Is Seidl's plan optimal for three electrons with a softened Coulomb repulsion?

On a continuous line, the unit cells from x = 0 to 12 have constant densities ρ = A 0.1, B 0.2, C 0.2, D 0.3, E 0.3, F 0.4, G 0.4, H 0.3, J 0.3, K 0.2, L 0.2, M 0.1. Pairs at distance d repel with w = 1/√(d² + 6.25). V is the least mean repulsion of any plan, a joint distribution of the 3 positions with density ρ.

Bounds on V are rounded outwards (lower ones down, upper ones up), and percentages come from the printed numbers. Numbers after “at least” are rounded down, and those after “within” up, as is the constant κ.

With ∫xρ = 18 and ∫x²ρ = 132.60, the mean d² of a pair is at most (132.60 − 324/3) = 24.6, which would need a fixed centre of mass. As w is falling and convex in d², V ≥ 0.540.

The running totals of ρ are 0.1, 0.3, 0.5, 0.8, 1.1, 1.5, 1.9, 2.2, 2.5, 2.7, 2.9, 3. Seidl's plan puts particles where they reach t, t + 1 and t + 2, for t uniform in (0, 1), moving linearly through
t | positions | repulsion, at the unrounded positions
0 | 0, 4.67, 7.33 | 0.592
0.1 | 1, 5, 7.67 | 0.626
0.2 | 1.5, 5.25, 8 | 0.635
0.3 | 2, 5.5, 8.33 | 0.644
0.5 | 3, 6, 9 | 0.666
0.7 | 3.67, 6.5, 10 | 0.644
0.8 | 4, 6.75, 10.5 | 0.635
0.9 | 4.33, 7, 11 | 0.626
1 | 4.67, 7.33, 12 | 0.592
Integrating over t gives V ≤ 0.6373944. The plan would be optimal if w were convex in d, but w is concave below d ≈ 1.77. The tangent at d = 3.19 stays under w down to 0, and using it on that stretch makes w convex and gives V ≥ 0.6363250. The two differ because neighbours come within 2.67.

A plan on cell centres becomes a continuous one, with the same distances, when all particles slide together across their cells. This one gives V ≤ 0.6431:
probability | cells | d | repulsion, rounded
0.1 | AEH | 4, 7, 3 | 0.2120 + 0.1345 + 0.2561 = 0.6026
0.1 | BFH | 4, 6, 2 | 0.2120 + 0.1538 + 0.3123 = 0.6781
0.1 | BFJ | 4, 7, 3 | 0.2120 + 0.1345 + 0.2561 = 0.6026
0.2 | CFJ | 3, 6, 3 | 0.2561 + 0.1538 + 0.2561 = 0.6660
0.2 | DGK | 3, 6, 3 | 0.2561 + 0.1538 + 0.2561 = 0.6660
0.1 | DGL | 3, 7, 4 | 0.2561 + 0.1345 + 0.2120 = 0.6026
0.1 | EGL | 2, 6, 4 | 0.3123 + 0.1538 + 0.2120 = 0.6781
0.1 | EHM | 3, 7, 4 | 0.2561 + 0.1345 + 0.2120 = 0.6026

For a lower bound, take any plan and round each coordinate up or down at random, independently and without bias, to a mesh of spacing h. That adds a variance of h²/6 on average, so if w″ ≤ κ the repulsion rises by at most κh²/6 for each pair, or κh²/2 in all. Here w″ peaks at d² = 9.375, and κ = 0.013 suffices. Whatever the plan, each cell's weight goes equally to its ends, giving node occupations m. So for any potential u on the nodes, the rounded plan costs at least the mesh bound, Σmu + min(repulsion − Σu), minimized over all their configurations. For h = 1, with an optimal u rounded:
x = 0, 1, 2, 3, 4, 5, 6, 7, 8, 9, 10, 11, 12: m = 0.05, 0.15, 0.2, 0.25, 0.3, 0.35, 0.4, 0.35, 0.3, 0.25, 0.2, 0.15, 0.05; u = 0, 0.0524, 0.1158, 0.1792, 0.2548, 0.3304, 0.3426, 0.3304, 0.2548, 0.1792, 0.1158, 0.0524, 0
Rounded down, Σmu is 0.67284 and the minimum is −0.03504, with particles at 0, 5 and 7.

Finer meshes, with upper bounds from sliding plans across cells of side h (the best of which stands for V in gap/V), give
h | nodes | mesh bound | κh²/2, rounded up | V ≥ | V ≤ | gap/V | time
1 | 13 | 0.6378 | 0.0065 | 0.6313 | 0.6431 | 1.9% | 0.01 s
1/2 | 25 | 0.63758 | 0.00163 | 0.63595 | 0.63888 | 0.46% | 0.01 s
1/4 | 49 | 0.63743 | 0.00041 | 0.63702 | 0.63777 | 0.12% | 0.04 s
1/8 | 97 | 0.637405 | 0.000102 | 0.637303 | 0.637487 | 0.029% | 0.1 s
1/16 | 193 | 0.637396 | 0.000026 | 0.637370 | 0.637418 | 0.0075% | 0.7 s
1/32 | 385 | 0.6373950 | 0.0000064 | 0.6373886 | 0.6374002 | 0.0018% | 4 s

The best of these bounds are 0.6373886 ≤ V ≤ 0.6373944, so Seidl's plan is within 0.00091%, but not proved optimal. Changing the range in w = 1/√(d² + s), and taking the better of the mesh h = 1/16 and the bounds from Seidl's plan:
s | V ≥ | V ≤ | Seidl's plan | which is
1 | 0.7559 | 0.7560 | 0.7560 | optimal, as the tangent at d = 1.28 leaves w unchanged at all its distances
2.25 | 0.7207 | 0.7208 | 0.7208 | optimal, as the tangent at d = 1.91 leaves w unchanged at all its distances
16 | 0.51958 | 0.51960 | 0.52097 | too high by at least 0.26%
56.25 | 0.34221 | 0.34223 | 0.34563 | too high by at least 0.99%